A donor with 49 nuclei, in a field

An electron spin 1/2 has H = 200 Sᶻ + Σ A S·I (model values, MHz) with 1 × ²⁰⁹Bi (I = 9/2, A = 6), 24 × ²⁹Si (I = 1/2, A = 5) and 24 × ²⁹Si (I = 1/2, A = 3). Bound the lowest energy E at M = Sᶻ + Σ Iᶻ = −20, 0 and 20.

Bounds are rounded outwards (lower ones down, upper ones up), and the pieces' minima and the coefficients in Hψ/ψ are rounded down. Gains and percentages come from the printed bounds.

A star of bonds has no sign problem, so by Perron–Frobenius each group's total spin K is maximal in the lowest state, K = (9/2, 12, 12). Give each a piece A S·K + βSᶻ − μm, with m = Sᶻ + Kᶻ. These sum to H − μM if Σβ = 200 + 2μ, and then E ≥ μM + the sum of their minima. Their lower Breit–Rabi levels are −A/4 − μm − ½√(A²(K+½)² + 2Aβm + β²), or AK/2 ± β/2 − μm in the stretched states m = ±(K+½). With μ = 0, β = (76, 78, 46) gives E ≥ −52.304 − 70.099 − 41.666 = −164.069 at every M.

Barta's bound is E ≥ min Hψ/ψ for any ψ > 0, with the off-diagonal elements made negative. View a group as 2K qubits with n up, and take ψ = Π zⁿ. To the diagonal energy, flip-flops add −Σ|A|z(2K − n)/2 with the electron up, and −Σ|A|n/(2z) with it down.

M = −20. The basis state Sᶻ = −1/2, Kᶻ = (9/2, −12, −12) gives E ≤ −(200 + 6×9/2 − 5×12 − 3×12)/2 = −65.5. With μ = −3 the minima are:
  A = 6, β = 45, at m = −2: −1.5 − 6 − ½√(30² − 1080 + 45²) ≥ −28.977
  A = 5, β = 96, at m = −13/2: −1.25 − 19.5 − ½√(62.5² − 6240 + 96²) ≥ −62.230
  A = 3, β = 53, at m = −23/2: −0.75 − 34.5 − ½√(37.5² − 3657 + 53²) ≥ −47.064
So E ≥ −28.977 − 62.230 − 47.064 + 60 = −78.271. With z = (1.826, 1.167, 0.4773), Hψ/ψ is at least:
  electron up, Σn = 8: −98.005 + 8.478n₁ + 5.417n₂ + 2.215n₃, least at (0, 0, 8): −80.285
  electron down, Σn = 9: −38.5 − 4.643n₁ − 4.643n₂ − 4.643n₃, least at (9, 0, 0): −80.287
So E ≥ −80.287 by Barta. Diagonalizing 100 states certifies [−76.4673, −76.4672], with ⟨Kᶻ⟩ ≈ (−1.56, −7.13, −10.91).

M = 0. The basis state Sᶻ = −1/2, Kᶻ = (9/2, 8, −12) gives E ≤ −(200 + 6×9/2 + 5×8 − 3×12)/2 = −115.5. With μ = −1.8 the minima are:
  A = 6, β = 32.4, at m = 2: −1.5 + 3.6 − ½√(30² + 777.6 + 32.4²) ≥ −24.013
  A = 5, β = 88, at m = 7/2: −1.25 + 6.3 − ½√(62.5² + 3080 + 88²) ≥ −55.635
  A = 3, β = 76, at m = −13/2: −0.75 − 11.7 − ½√(37.5² − 2964 + 76²) ≥ −44.925
So E ≥ −24.013 − 55.635 − 44.925 = −124.573. With z = (2.9, 2.9, 1), Hψ/ψ is at least:
  electron up, Σn = 28: −249.8 + 11.7n₁ + 9.75n₂ + 3n₃, least at (0, 4, 24): −138.8
  electron down, Σn = 29: −38.5 − 4.035n₁ − 3.363n₂ − 3n₃, least at (9, 20, 0): −142.075
So E ≥ −142.075 by Barta. Diagonalizing 450 states certifies [−122.6418, −122.6417], with ⟨Kᶻ⟩ ≈ (2.58, 4.69, −6.82).

M = 20. The basis state Sᶻ = −1/2, Kᶻ = (9/2, 12, 4) gives E ≤ −(200 + 6×9/2 + 5×12 + 3×4)/2 = −149.5. With μ = −1.26 the minima are:
  A = 6, β = 36, at m = 4: −1.5 + 5.04 − ½√(30² + 1728 + 36²) ≥ −27.781
  A = 5, β = 59.48, at m = 21/2: −1.25 + 13.23 − ½√(62.5² + 6245.4 + 59.48²) ≥ −46.522
  A = 3, β = 102, at m = 9/2: −0.75 + 5.67 − ½√(37.5² + 2754 + 102²) ≥ −55.422
So E ≥ −27.781 − 46.522 − 55.422 − 25.2 = −154.925. With z = (10.82, 13.18, 22.64), Hψ/ψ is at least:
  electron up, Σn = 48: −1859.48 + 35.46n₁ + 35.45n₂ + 35.46n₃, least at (9, 24, 15): −157.64
  electron down, Σn = 49: −38.5 − 3.278n₁ − 2.69n₂ − 1.567n₃, least at (9, 24, 16): −157.634
So E ≥ −157.64 by Barta. Diagonalizing 100 states certifies [−152.5985, −152.5984], with ⟨Kᶻ⟩ ≈ (4.16, 10.80, 5.52).

Each bound's distance from the upper end of E's enclosure, relative to that end's gain below the basis state. The last two bounds optimize a log ψ that is quadratic in the n's:
M | gain | pieces | Barta | quadratic, lower | quadratic, upper
−20 | 10.9672 | 16% | 35% | −76.483 (0.14%) | −76.4672 (<0.01%)
0 | 7.1417 | 27% | 272% | −122.92 (3.9%) | −122.6401 (0.022%)
20 | 3.0984 | 75% | 163% | −153.48 (28%) | −152.5909 (0.24%)